Frustrating spins 3/2 on a butterfly

All 4 sites have spin s = 3/2. H = Σ J Sᵢ·Sⱼ over 5 bonds:
J = 4 on 1–3, 1–4
J = 1 on 1–2
J = x on 2–3, 2–4
As x rises from 0, bound the first point x* at which the ground state's total spin changes.

Bounds are rounded outwards (lower ones down, upper ones up), and the intercepts and slopes of the states' lines are rounded up. Percentages come from the printed bounds.

Write H = A + xB. For x ≤ 0, Lieb–Mattis applies to the sublattices {1} and {2,3,4}, of spins 3/2 and 3×3/2 = 9/2, so S = 3. Let E be the lowest energy with S = 3, and F that of the other 6 sectors. Certified diagonalization (<0.1 s) gives, at x = 0:
S | multiplets | energy ≥ | slope ⟨B⟩ ≤
0 | 4 | −21.751 | −5.999
1 | 9 | −22.523 | −4.077
2 | 11 | −23.896 | −0.594
3 | 10 | −25.683 | 4.146
4 | 6 | −14.137 | 4.066
5 | 3 | 1.133 | 4.209
6 | 1 | 20.249 | 4.501

Split B into solvable pieces, with S(…) summing spins:
  S₂·S(3,4) ≥ −(3/2)×(3 + 1) = −6
So B ≥ −6. By Weyl, F ≥ −23.896 − 6x while E's state at x = 0 gives E ≤ −25.682 + 4.146x, so x* ≥ 1.786/10.146 ≥ 0.176.

E and F are concave, so they lie above their chords and below their states' lines ⟨A⟩ + x⟨B⟩. The spin holds while one of E's lines is under F's chords, and has changed once one of F's lines is under E's chords. A coarse scan first finds the spin changed at x = 0.5, so start there.
x = 0.5: E ≥ −23.652 with line −25.632 + 3.962x, and F ≥ −24.751 (S = 0) with line −21.749 − 5.999x.
  −25.632 + 3.962x minus F's chord is −1.736 at 0 and 1.1 at 0.5, so x* ≥ 0.5×1.736/2.836 ≥ 0.306.
  S = 2's line from x = 0, −23.895 − 0.594x, minus E's chord is 1.788 at 0 and −0.54 at 0.5, so x* ≤ 0.5×1.788/2.328 ≤ 0.385.
x = 0.35: E ≥ −24.251 with line −25.661 + 4.03x, and F ≥ −24.13 (S = 2) with line −23.867 − 0.75x.
  [0, 0.35] is safe: at worst, at 0.35, −24.250 < −24.130.
  −25.661 + 4.03x minus F's chord is −0.1205 at 0.35 and 1.105 at 0.5, so x* ≥ 0.35 + 0.15×0.1205/1.2255 ≥ 0.364.
  −23.867 − 0.75x minus E's chord is 0.1215 at 0.35 and −0.59 at 0.5, so x* ≤ 0.35 + 0.15×0.1215/0.7115 ≤ 0.376.
x = 0.38: E ≥ −24.1301 with line −25.6564 + 4.0169x, and F ≥ −24.1524 (S = 2) with line −23.8613 − 0.7658x.
  −25.6564 + 4.0169x minus F's chord is −0.120485 at 0.35 and 0.022422 at 0.38, so x* ≥ 0.35 + 0.03×0.120485/0.142907 ≥ 0.3752.
  −23.8613 − 0.7658x minus E's chord is 0.12167 at 0.35 and −0.022204 at 0.38, so x* ≤ 0.35 + 0.03×0.12167/0.143874 ≤ 0.3754.

So 0.3752 ≤ x* ≤ 0.3754. The width is 0.053% of the lower end, and Weyl's bound reached 47% of that end. To first order in x, S = 2 would cross at (−23.896 + 25.683)/(4.146 + 0.594) ≈ 0.377. Classical spins start to cant near 0.444. Further diagonalization finds a ground state with S = 2 at x = 0.377; S = 0 at x = 0.5, 1, 1.5, 2, 3, 5 and 10.